Lower bounds from spin-reflection positivity for a 2×5 ladder in the attractive Hubbard model

The 10 sites have one orbital each, and the 13 bonds are 1–2–3–4–5, 6–7–8–9–10, 1–6, 2–7, 3–8, 4–9 and 5–10. The Hamiltonian is H = −t Σ hᵢⱼ + Σ εᵢnᵢ + U Σ nᵢ↑nᵢ↓, where hᵢⱼ = Σσ (c†ᵢσ cⱼσ + h.c.) hops along a bond. Here t = 1 and U = −3, so energies are in units of t. The site energy εᵢ is 3 on sites 1, 5, 6 and 10, and 0 elsewhere.

E(N) is the lowest energy of this finite lattice model with N electrons. We certify E(10) and its even neighbours.

Bounds are rounded outwards (lower ones down, upper ones up), unless marked ≈. Differences and percentages come from the printed numbers, and errors marked < are rounded up.

Every multiplet of 10 electrons has a state with five of each spin. Its amplitudes form a 252×252 matrix W, indexed by the up and down occupations a and b. H acts as L(W) = TW + WT + D∘W, where T is the one-body operator for five spinless fermions, ∘ multiplies entries and D(a, b) = −3a·b. So D is minus a Gram matrix.

Replacing a Hermitian W by |W| can't raise that term and changes no other, so some lowest state has W₀ ⪰ 0 (Lieb). If W ≻ 0 and L(W) ⪰ eW, then E(10) tr(W₀W) = tr(W₀L(W)) ≥ e tr(W₀W). This matrix form of Barta's bound needs only 252×252 factorizations for 63,504 amplitudes. The one-electron levels are −2.5289, −1.3028, −0.5289, 0.1674, 0.6972, 2.1674, 2.3028, 2.3615, 4.3028 and 4.3615. W = 1 has L(W) = 2T − 15, so the lowest five give e ≈ 2×(−3.4960) − 15 = −21.9920. The best determinant found gives −18.66773 and a converged Lanczos vector −19.00946. Errors below are measured from the latter, as shares of the correlation energy between the two, 0.34173.

The matrix exp(−βT) is a number-projected BCS state, and multiplying its entries by exp(−gD), a Gutzwiller factor, keeps it positive. With tr W² = 1 and δ = 10⁻⁷ added to the diagonal, the largest e and the Rayleigh quotient bracket E(10) (a dash is below −100):

β | g = 0 | g = 0.05 | g = 0.1 | g = 0.2 | g = 0.3
0.3 | [−19.90, −13.9] | [−19.98, −13.6] | [−20.2, −13.3] | [−20.5, −12.6] | [−20.8, −11.9]
0.5 | [−24.9, −16.3] | [−19.73, −16.3] | [−19.63, −16.2] | [−19.90, −15.7] | [−20.4, −15.0]
0.7 | [−65, −17.3] | [−23.3, −17.5] | [−19.57, −17.6] | [−19.60, −17.3] | [−20.1, −16.7]
1.5 | [–, −18.10] | [−47, −18.50] | [−25.3, −18.74] | [−20.1, −18.81] | [−20.4, −18.47]
3 | [–, −18.04] | [−62, −18.46] | [−45, −18.72] | [−43, −18.87] | [−44, −18.63]
10 | [–, −18.02] | [–, −18.45] | [–, −18.71] | [–, −18.87] | [–, −18.64]

The best lower bound here, at β = 0.7 and g = 0.1, errs by 164%, and the best upper bound, at β = 3 and g = 0.2, by 41%. The latter state's own lower bound is worse than that of W = 1. Lanczos vectors grown from W = 1 needn't be positive, so δ is tuned for their lower bounds.

steps | least eigenvalue of W | δ | E(10) ≥ | error | E(10) ≤ | error
4 | −0.05 | 0.1 | −20.18 | 343% | −15.399 | >1000%
8 | −0.02 | 0.1 | −19.37 | 106% | −18.867 | 42%
12 | −0.004 | 0.1 | −19.36 | 103% | −19.0014 | 2.4%
16 | −5×10⁻⁴ | 0.01 | −19.079 | 20% | −19.00916 | 0.088%
24 | −3×10⁻⁶ | 3×10⁻⁴ | −19.01045 | 0.29% | −19.00946 | <0.003%

After 54 Lanczos steps, W's eigenvalues begin 0.959, 0.196, 0.131, 0.121 and 0.067, and 39 of the 252 are below 10⁻⁷. With δ = 10⁻⁷ it proves −19.00947 ≤ E(10) ≤ −19.00946, in 0.2 s. Other sectors go the same way.

N | size of W | free electrons | E(N) ≥ | E(N) ≤ | E(N) − E(N − 2)
4 | 45 | −7.6634 | −10.4029 | −10.4028 | –
6 | 120 | −8.7212 | −14.0054 | −14.0053 | [−3.6026, −3.6024]
8 | 210 | −8.3864 | −16.7506 | −16.7505 | [−2.7453, −2.7451]
10 | 252 | −6.9920 | −19.0095 | −19.0094 | [−2.2590, −2.2588]
12 | 210 | −2.6572 | −19.3720 | −19.3719 | [−0.3626, −0.3624]
14 | 120 | 1.9484 | −17.0797 | −17.0796 | [2.2922, 2.2924]

So at N = 10 the next pair costs 1.8962 to 1.8966 more than the last, against 2.9404 for free electrons.